Binary alloy on the triangular lattice, with V₁, V₃ and W

The infinite triangular lattice consists of the integer points (x, y), with metric R² = x² + xy + y². Each site has an occupation n = 0 or 1, and H = Σ V nᵢnⱼ + Σ W nᵢnⱼnₖ, counting each pair once, with couplings labelled by symmetry class. A solute atom has n = 1, and a host atom n = 0. W acts on every image of the triangle (0,0), (1,0), (1,1) (6 per site).

class | R² | example | pairs per site
1 | 1 | (0,0) to (1,0) | 3
3 | 4 | (0,0) to (2,0) | 3

Bound the least energy per site E₀ at each concentration θ from 0 to 1/2, for (V₁, V₃, W) = (−6, 3, 1).

With spatial averages θ = ⟨n⟩, P = ⟨nᵢnⱼ⟩ and T = ⟨nᵢnⱼnₖ⟩, the energy per site is E = 3V₁P₁ + 3V₃P₃ + 6WT. An inequality that holds in every state of a small cluster can be averaged over all the cluster's symmetry images. That makes it a linear constraint on these moments in any configuration, periodic or not. Below, a, b, c, … are the values on a cluster's sites, in order, and brackets give the classes of their pairs. Coexisting domains of two structures attain the chord between their points (θ, E). Kanamori's method proves a chord to be E₀ by writing E minus the chord as a sum of nonnegative terms.

For (−6, 3, 1), E = −18P₁ + 9P₃ + 6T. A search of periodic cells suggests these structures, with moments (θ, P₁, P₃, T):
I: the pure host; (0, 0, 0, 0); E = 0
II: solute atoms only where 2x − 3y ≡ 0, 1, 3, 5, 6, 8, 17 mod 19 (19-site √19×√19 cell); (7/19, 4/19, 1/19, 2/19); E = −51/19
III: solute atoms only where y ≡ 0, 1 mod 4 (4-site cell); (1/2, 1/3, 1/6, 1/6); E = −7/2

On the straight row a (0,0), b (1,0), c (2,0) [ab, bc in class 1; ac in 3], the integer N = a−b+c has ⟨N⟩ = θ and ⟨N²⟩ = 3θ − 4P₁ + 2P₃, so N(N−1) ≥ 0 gives L₁ = θ − 2P₁ + P₃ ≥ 0.
On the 13-site cluster a (0,−2), b (2,−2), c (0,−1), d (1,−1), e (−2,0), f (−1,0), g (0,0), k (1,0), l (2,0), m (−1,1), o (0,1), p (−2,2), r (0,2), add these lines, whose means follow the arrows:
  7(c + d + f + k + m + o) → 42θ
  −4(cg + dg + fg + gk + gm + go) − 6(cd + cf + dk + fm + ko + mo) − 7(ac + bd + ef + kl + mp + or) → −102P₁
  7(ag + bg + eg + gl + gp + gr) + 6(ab + ae + bl + ep + lr + pr) → 78P₃
  2(ck + cm + df + do + fo + km) − (ad + af + bc + bk + ce + dl + em + fp + kr + lo + mr + op) → 0, in a further class 2, with R² = 3
  3(cdf + cdk + cfm + dko + fmo + kmo) + acd + acf + bcd + bdk + cef + dkl + efm + fmp + klo + kor + mop + mor − 2(cgk + cgm + dfg + dgo + fgo + gkm) → 18T
Over 2¹³ states the least sum is 0, so L₂ = 7θ − 17P₁ + 13P₃ + 3T ≥ 0.
On a (1,−1), b (2,−1), c (3,−1), d (0,0), e (1,0), f (2,0), g (3,0), k (−1,1), l (0,1), m (1,1), o (2,1), p (3,1), r (−1,2), s (0,2), t (1,2), u (2,2), v (−1,3), w (0,3), β (1,3), add:
  2(b + d + e + f + g + l + o + r + s + t + u + w) → 24θ
  −2(ab + ad + bc + be + bf + cg + de + dk + dl + em + fg + fm + go + gp + kr + lm + lr + mo + ms + mt + ou + pu + rs + rv + sw + tu + tw + uβ + vw + wβ) → −60P₁
  2(ac + ak + am + cm + cp + km + kv + mp + mv + mβ + pβ + vβ) → 24P₃
  2(bde + bfg + dlr + gou + rsw + tuw) + bem + bfm + dem + dlm + fgm + gmo + lmr + mou + mrs + msw + mtu + mtw → 24T
Over 2¹⁹ states the least sum is 0, so L₃ = 2θ − 5P₁ + 2P₃ + 2T ≥ 0.
Chord I–II is exact, as E + (51/7)θ = (1/7)L₁ + (2/7)L₂ + (18/7)L₃ ≥ 0.
On a (2,−1), b (0,0), c (1,0), d (2,0), e (0,1), f (1,1), g (2,1), k (0,2), l (1,2), add:
  6f + 4c + d + e − 2(g + k + l) → 6θ
  2(gl + kl) − (cd + ce + dg + ek + fg + fk) − 2fl − 3(ac + ad + bc + be + df + ef) − 6cf → −28P₁
  3(ae + ag + bd + bk + dk + eg) + 2cl → 20P₃
  2(dl + el + gk) − (cg + ck) − 2(af + bf) → 0, in class 2
  3(acf + bcf) + 2(adf + bef) + cdg + cek + cfg + cfk − 2(dgl + ekl + fgk + gkl) → 6T
Over 2⁹ states the least sum is −2, so L₄ = 1 + 3θ − 14P₁ + 10P₃ + 3T ≥ 0.
Chord II–III is exact, as E − (−(31/5)θ − 2/5) = (1/5)L₁ + (12/5)L₃ + (2/5)L₄ ≥ 0.

The formation energies E + 3θ are −30/19 (II) and −2 (III). A linear program at fixed θ also bounds E₀, starting from the range that the one-site moment leaves each term alone (Fréchet's inequalities). The table gives its bound at the θ of II and III as larger clusters are admitted, and the worst gap there, relative to the 2 by which III beats a random arrangement with the same θ, which has E = −3/2.

θ | 7/19 | 1/2 | gap
each term alone (Fréchet) | −126/19 | −9 | 275%
plus L on ≤ 3 sites | −63/19 | −9/2 | 50%
plus L on ≤ 9 sites | −63/19 | −9/2 | 50%
plus L on ≤ 13 sites | −63/19 | −9/2 | 50%
plus L on ≤ 19 sites | −51/19 | −7/2 | 0

The searches whose results were kept took 1 s.